Three Coulomb attractions of strengths 4, 1 and 6 between masses 1, 1 and 2

In the 3D continuum (ħ = 1), three particles with masses 1, 1 and 2 have
H = p₁²/2 + p₂²/2 + p₃²/4 − 4/r₁₂ − 1/r₁₃ − 6/r₂₃.
E is the bottom of the spectrum at zero total momentum, with no exchange symmetry imposed.

Final and intermediate bounds are rounded outwards (lower ones down, upper ones up), with their coefficients rounded in the safe direction and the minima after the result to the nearest. Gaps come from the printed bounds.

1. Pairs. If the momentum k is conjugate to a separation r, then ak² − g/r is a hydrogen atom, so at least −g²/(4a). A sum of such terms is at least the sum of their minima. If each particle splits its kinetic energy equally among its pairs, they get a = 1/2, 3/8, 3/8, and E ≥ −(16/(1/2) + 1/(3/8) + 36/(3/8))/4 = −98/3 ≥ −32.67.

2. Pairs at zero total momentum. Each of these momenta is conjugate to its pair's separation, and is squared using p₁ + p₂ + p₃ = 0:
k₁₂ = 3p₁/4 − p₂/4, k₁₂² = 3p₁²/4 + p₂²/4 − 3p₃²/16
k₁₃ = 0.8p₁ − p₃/5, k₁₃² = 0.8p₁² − 0.16p₂² + p₃²/5
k₂₃ = p₂/2 − p₃/2, k₂₃² = −p₁²/4 + p₂²/2 + p₃²/2
The kinetic energy is at least 5k₁₂²/7 + 25k₁₃²/144 + 44k₂₃²/63, term by term:
p₁²: (3/4)(5/7) + 0.8·(25/144) − (1/4)(44/63) = 1/2
p₂²: (1/4)(5/7) − 0.16·(25/144) + (1/2)(44/63) = 1/2
p₃²: −(3/16)(5/7) + 0.2·(25/144) + (1/2)(44/63) = 1/4
So E ≥ −(16/(5/7) + 1/(25/144) + 36/(44/63))/4 ≥ −19.93.

3. Local energy. The positive ψ = exp(−2r₁₂ − 2r₁₃/3 − 4r₂₃) cancels every 1/r, and by Barta's inequality E is at least the least value of
Hψ/ψ = −4 − 1/3 − 12 − (4/3)·cos θ₁ − 8·cos θ₂ − (4/3)·cos θ₃,
where θᵢ is the triangle's angle at i. With unit vectors eᵢ along the opposite sides, taken round the triangle, Σ wᵢ cos θᵢ = w₁w₂w₃(Σ 1/wᵢ² − |Σ eᵢ/wᵢ|²)/2. Dropping the square leaves (8·(4/3)/(4/3) + 8·(4/3)/(4/3) + (4/3)·(4/3)/8)/2 = 73/9. So E ≥ −24.45.

4. A trial state. Any state's mean energy bounds E from above. Put r₁₂ = x + y, r₁₃ = x + z, r₂₃ = y + z, with volume r₁₂r₁₃r₂₃ dx dy dz. For the weight exp(−αx − βy − γz), let Π = αβγ. In units of 1/Π³, the overlap (the integral of 1) is 2(α + β + γ)(αβ + αγ + βγ) − 4Π, and the integral of 1/r₁₂ is 2α²β² + (α + β + γ)Π. By parts, ψ = e^(−F) has ⟨p²⟩ = ⟨∇²F⟩/2. Take ψ = exp(−r₁₂ − r₁₃ − 5r₂₃/2).
ψ² has (α, β, γ) = (4, 7, 7), Π = 196 and overlap 2·18·105 − 4·196 = 2996. 1/r₁₂ gives 2·28² + 3528 = 5096, 1/r₁₃ gives 2·28² + 3528 = 5096 and 1/r₂₃ gives 2·49² + 3528 = 8330.
Then p₁² gives 5096 + 5096 = 10192, p₂² gives 5096 + (5/2)·8330 = 25921 and p₃² gives 5096 + (5/2)·8330 = 25921. The kinetic energy is (1/2)·10192 + (1/2)·25921 + (1/4)·25921 = 98147/4 and the net attraction is 4·5096 + 5096 + 6·8330 = 75460.
Multiplying the exponents by λ gives ⟨H⟩ ≤ 8.1899λ² − 25.186λ. At λ ≈ 1.538, E ≤ −25.186²/(4·8.1899) ≤ −19.36.

Result: −19.93 ≤ E ≤ −19.36. Relative to the trial state's total binding, 19.36, the gaps are 68.75% (equal shares), 2.9% (tuned shares) and 26.3% (local energy). A large basis gives −19.45 (uncertified), 0.48 above the lower bound and 0.09 below the upper.

Since ⟨k²⟩ ≥ ⟨1/r⟩², step 2 also shows that the true ground state has Σ a(⟨1/r⟩ − g/(2a))² ≤ 19.93 − 19.36 = 0.57. Hence
⟨1/r₁₂⟩ lies within √(0.57/(5/7)) of 4/(2·(5/7)), so between 1.90 and 3.70; the trial state has 2.62.
⟨1/r₁₃⟩ lies within √(0.57/(25/144)) of 1/(2·(25/144)), so between 1.06 and 4.70; the trial state has 2.62.
⟨1/r₂₃⟩ lies within √(0.57/(44/63)) of 6/(2·(44/63)), so between 3.39 and 5.20; the trial state has 4.28.

Second case. Three particles with masses 1, 1 and 2 have
H = p₁²/2 + p₂²/2 + p₃²/4 − 4/r₁₂ − 3/r₁₃ − 3/r₂₃.

1. Pairs. If each particle splits its kinetic energy equally among its pairs, they get a = 1/2, 3/8, 3/8, and E ≥ −(16/(1/2) + 2·9/(3/8))/4 = −20.

2. Pairs at zero total momentum.
k₁₂ = p₁/2 − p₂/2, k₁₂² = p₁²/2 + p₂²/2 − p₃²/4
k₁₃ = 0.57p₁ − 0.43p₃, k₁₃² = 0.57p₁² − 0.2451p₂² + 0.43p₃²
k₂₃ = 0.57p₂ − 0.43p₃, k₂₃² = −0.2451p₁² + 0.57p₂² + 0.43p₃²
The kinetic energy is at least 0.682k₁₂² + 0.488k₁₃² + 0.488k₂₃², term by term:
p₁²: (1/2)·0.682 + 0.57·0.488 − 0.2451·0.488 ≤ 1/2
p₂²: (1/2)·0.682 − 0.2451·0.488 + 0.57·0.488 ≤ 1/2
p₃²: −(1/4)·0.682 + 0.43·0.488 + 0.43·0.488 ≤ 1/4
So E ≥ −(16/0.682 + 2·9/0.488)/4 ≥ −15.09.

3. Local energy. The positive ψ = exp(−2r₁₂ − 2r₁₃ − 2r₂₃) cancels every 1/r, and by Barta's inequality E is at least the least value of
Hψ/ψ = −4 − 3 − 3 − 4·cos θ₁ − 4·cos θ₂ − 2·cos θ₃,
where θᵢ is the triangle's angle at i. With unit vectors eᵢ along the opposite sides, taken round the triangle, Σ wᵢ cos θᵢ = w₁w₂w₃(Σ 1/wᵢ² − |Σ eᵢ/wᵢ|²)/2. Here that vector's length is at least 1/2 − 1/4 − 1/4 ≥ 0, so the cosine terms are largest on a line with particle 3 in the middle, where they give 4 + 4 − 2 = 6. So E ≥ −16.

4. A trial state. Take ψ = exp(−2r₁₂ − 5r₁₃/2 − 5r₂₃/2).
ψ² has (α, β, γ) = (9, 9, 10), Π = 810 and overlap 2·28·261 − 4·810 = 11376. 1/r₁₂ gives 2·81² + 22680 = 35802, 1/r₁₃ gives 2·90² + 22680 = 38880 and 1/r₂₃ gives 2·90² + 22680 = 38880.
Then p₁² gives 2·35802 + (5/2)·38880 = 168804, p₂² gives 2·35802 + (5/2)·38880 = 168804 and p₃² gives (5/2)·38880 + (5/2)·38880 = 194400. The kinetic energy is (1/2)·168804 + (1/2)·168804 + (1/4)·194400 = 217404 and the net attraction is 4·35802 + 3·38880 + 3·38880 = 376488.
Multiplying the exponents by λ gives ⟨H⟩ ≤ 19.111λ² − 33.094λ. At λ ≈ 0.8658, E ≤ −33.094²/(4·19.111) ≤ −14.32.

Result: −15.09 ≤ E ≤ −14.32. Relative to the trial state's total binding, 14.32, the gaps are 39.7% (equal shares), 5.4% (tuned shares) and 11.7% (local energy). A large basis gives −14.35 (uncertified).

In the trial state at λ = 0.8658, ⟨p₁²⟩ ≈ 11.123, ⟨p₂²⟩ ≈ 11.123 and ⟨p₃²⟩ ≈ 12.810. The pair terms of step 2 then average:
12: 0.682·7.9205 − 4·2.7248 ≈ −5.50, against the minimum −5.87
13: 0.488·9.1222 − 3·2.9591 ≈ −4.43, against the minimum −4.61
23: 0.488·9.1222 − 3·2.9591 ≈ −4.43, against the minimum −4.61

Third case. Three particles with masses 1, 1 and 2 have
H = p₁²/2 + p₂²/2 + p₃²/4 − 6/r₁₂ − 1/r₁₃ − 2/r₂₃.

1. Pairs. If each particle splits its kinetic energy equally among its pairs, they get a = 1/2, 3/8, 3/8, and E ≥ −(36/(1/2) + 1/(3/8) + 4/(3/8))/4 = −64/3 ≥ −21.34.

2. Pairs at zero total momentum.
k₁₂ = 0.54p₁ − 0.46p₂, k₁₂² = 0.54p₁² + 0.46p₂² − 0.2484p₃²
k₁₃ = p₁/3 − 2p₃/3, k₁₃² = p₁²/3 − 2p₂²/9 + 2p₃²/3
k₂₃ = p₂/4 − 3p₃/4, k₂₃² = −3p₁²/16 + p₂²/4 + 3p₃²/4
The kinetic energy is at least 0.947k₁₂² + 0.219k₁₃² + 0.452k₂₃², term by term:
p₁²: 0.54·0.947 + (1/3)·0.219 − (3/16)·0.452 ≤ 1/2
p₂²: 0.46·0.947 − (2/9)·0.219 + (1/4)·0.452 ≤ 1/2
p₃²: −0.2484·0.947 + (2/3)·0.219 + (3/4)·0.452 ≤ 1/4
So E ≥ −(36/0.947 + 1/0.219 + 4/0.452)/4 ≥ −12.86.

3. Local energy. The positive ψ = exp(−3r₁₂ − 2r₁₃/3 − 4r₂₃/3) cancels every 1/r, and by Barta's inequality E is at least the least value of
Hψ/ψ = −9 − 1/3 − 4/3 − 2·cos θ₁ − 4·cos θ₂ − (4/9)·cos θ₃,
where θᵢ is the triangle's angle at i. With unit vectors eᵢ along the opposite sides, taken round the triangle, Σ wᵢ cos θᵢ = w₁w₂w₃(Σ 1/wᵢ² − |Σ eᵢ/wᵢ|²)/2. Here that vector's length is at least 9/4 − 1/4 − 1/2 ≥ 0, so the cosine terms are largest on a line with particle 3 in the middle, where they give 4 + 2 − 4/9 = 50/9. So E ≥ −16.23.

4. A trial state. Take ψ = exp(−4r₁₂ − 3r₁₃/2 − 2r₂₃).
ψ² has (α, β, γ) = (11, 12, 7), Π = 924 and overlap 2·30·293 − 4·924 = 13884. 1/r₁₂ gives 2·132² + 27720 = 62568, 1/r₁₃ gives 2·77² + 27720 = 39578 and 1/r₂₃ gives 2·84² + 27720 = 41832.
Then p₁² gives 4·62568 + (3/2)·39578 = 309639, p₂² gives 4·62568 + 2·41832 = 333936 and p₃² gives (3/2)·39578 + 2·41832 = 143031. The kinetic energy is (1/2)·309639 + (1/2)·333936 + (1/4)·143031 = 1430181/4 and the net attraction is 6·62568 + 39578 + 2·41832 = 498650.
Multiplying the exponents by λ gives ⟨H⟩ ≤ 25.753λ² − 35.915λ. At λ ≈ 0.6973, E ≤ −35.915²/(4·25.753) ≤ −12.52.

Result: −12.86 ≤ E ≤ −12.52. Relative to the trial state's total binding, 12.52, the gaps are 70.4% (equal shares), 2.7% (tuned shares) and 29.6% (local energy). A large basis gives −12.57 (uncertified).

In the trial state at λ = 0.6973, ⟨p₁²⟩ ≈ 10.844, ⟨p₂²⟩ ≈ 11.695 and ⟨p₃²⟩ ≈ 5.0090. The pair terms of step 2 then average:
12: 0.947·9.9912 − 6·3.1424 ≈ −9.39, against the minimum −9.50
13: 0.219·4.3551 − 1.9877 ≈ −1.03, against the minimum −1.14
23: 0.452·4.6473 − 2·2.1009 ≈ −2.10, against the minimum −2.21